Temple and Lehmann bounds for a sum of two powers in the p wave

In the continuum in three dimensions, H = −∇² + V(r) (ħ = 1, mass ½), with V(r) = r − 1/√r. Bound the lowest level E with ℓ = 1, using N-term polynomials in r times r² e^(−1.25r) or in r² times r² e^(−0.25r²) as reduced radial functions. Errors are relative to the kinetic energy.

Bounds are rounded outwards (lower ones down, upper ones up), and Temple's parameter ρ is rounded down. Errors and the gap come from the printed numbers.

Temple's bound, E ≥ ⟨H⟩ − σ²/(ρ − ⟨H⟩) with σ² = ⟨H²⟩ − ⟨H⟩², follows from (H − E)(H − ρ) ≥ 0. It needs a ρ above ⟨H⟩ and no higher than the rest of this sector's spectrum. Interval arithmetic shows V + 2/r² ≥ 7.254 + 0.063504/sinh²(0.21r) − 6.990291 sech²(0.21r). That Pöschl–Teller potential, a constant plus α²s(s − 1)/sinh²(αr) − α²b(b + 1) sech²(αr) with α = 0.21, s = 1.8 and b = 12.1, adds −α²(b − s − 2n)² to that constant for n nodes. It therefore has its second level at 7.254 − (0.21·8.3)² ≈ 4.216, so take ρ = 4.21. For reference, node counting gives 2.6494123 < E < 2.6494124, with a kinetic energy near 1.24. The tables give the N-term Ritz upper bound, that state's variance and Temple bound, and Lehmann's lower bound. Brackets give errors from the middle of the node count's interval.

For u = r² e^(−1.25r), Hu/u = 5/r − 1/√r − 1.5625 + r. ⟨1/r⟩ = 5/8 = 0.625, ⟨1/√r⟩ = 35√10 √π/256 ≈ 0.766307 and ⟨r⟩ = 2, so ⟨H⟩ ≈ 2.79619. The square is 25/r² − 10/r^(3/2) − 14.625/r + 3.125/√r + 12.44140625 − 2√r − 3.125r + r², so ⟨H²⟩ ≈ 13.0208 − 5.4736 − 9.1406 + 2.3947 + 12.4414 − 2.7587 − 6.2500 + 4.8000 ≈ 9.0340 and σ² ≈ 1.2153. Temple subtracts 1.2153/1.4138 ≈ 0.8596.
With u normalized and ru added, the matrices of 1, H and H² are S ≈ [[1, 2], [2, 4.8]], H ≈ [[2.79619, 5.29565], [5.29565, 13.9054]] and G ≈ [[9.03399, 13.5706], [13.5706, 42.5785]]. From the unrounded entries, Ritz's equation is λ² − 7.68070λ + 13.5480 ≈ 0. Lehmann's bound, the best Temple bound in the span, is the root below ρ of det(G − ρH − λ(H − ρS)), here λ² − 17.2617λ + 38.0780 ≈ 0.
N | Ritz | its σ² | its Temple bound | Lehmann
1 | 2.80 (12%) | 1.22 | 1.93 (58%) | 1.93 (58%)
2 | 2.745 (7.7%) | 0.483 | 2.41 (19%) | 2.596 (4.3%)
3 | 2.6567 (0.59%) | 0.0510 | 2.623 (2.1%) | 2.635 (1.2%)
4 | 2.6543 (0.39%) | 0.0843 | 2.600 (4.0%) | 2.639 (0.84%)
6 | 2.649552 (0.011%) | 0.001754 | 2.64842 (0.080%) | 2.64885 (0.045%)
8 | 2.649456 (0.0035%) | 0.00102 | 2.64880 (0.049%) | 2.64920 (0.017%)
At N = 8 (80 ms), the Ritz state's innermost 1% of probability carries 67% of σ², and its outermost 1% carries 17%. The node count's ρ = 4.26 would take Lehmann's bound to 2.649319 (0.0075%).

For u = r² e^(−0.25r²), Hu/u = −1/√r + 2.5 + r − 0.25r². ⟨1/√r⟩ ≈ 0.71669999, ⟨r⟩ = 8√2/(3√π) ≈ 2.1276922 and ⟨r²⟩ = 5, so ⟨H⟩ ≈ 2.6609922. The square is 1/r − 5/√r + 6.25 − 2√r + 5r + 0.5r^(3/2) − 0.25r² − 0.5r³ + 0.0625r⁴, so ⟨H²⟩ ≈ 0.5319230 − 3.5834999 + 6.2500000 − 2.8776264 + 10.6384608 + 1.6125750 − 1.2500000 − 6.3830765 + 2.1875000 ≈ 7.126256 and σ² ≈ 0.045377. Temple subtracts 0.045377/1.5490 ≈ 0.02929.
Adding r²u gives S ≈ [[1, 5], [5, 35]], H ≈ [[2.66099, 13.291], [13.291, 109.916]] and G ≈ [[7.12626, 35.5825], [35.5825, 368.747]]. From the unrounded entries, Ritz's equation is λ² − 7.01404λ + 11.5834 ≈ 0. Lehmann's is λ² − 8.09395λ + 14.3760 ≈ 0.
N | Ritz | its σ² | its Temple bound | Lehmann
1 | 2.661 (0.93%) | 0.0454 | 2.631 (1.5%) | 2.631 (1.5%)
2 | 2.661 (0.93%) | 0.0454 | 2.631 (1.5%) | 2.632 (1.4%)
3 | 2.6508 (0.11%) | 0.0108 | 2.6438 (0.45%) | 2.6453 (0.33%)
4 | 2.65026 (0.068%) | 0.00767 | 2.6453 (0.33%) | 2.6456 (0.31%)
6 | 2.64960 (0.015%) | 0.00272 | 2.6478 (0.13%) | 2.6479 (0.12%)
8 | 2.649478 (0.0053%) | 0.00133 | 2.64862 (0.064%) | 2.64865 (0.061%)
At N = 8 (90 ms), the Ritz state's innermost 1% of probability carries 60% of σ², and its outermost 1% carries 7%.

With ρ = 4.21, the tables give at best 2.64920 ≤ E ≤ 2.649456, a gap of 0.021%.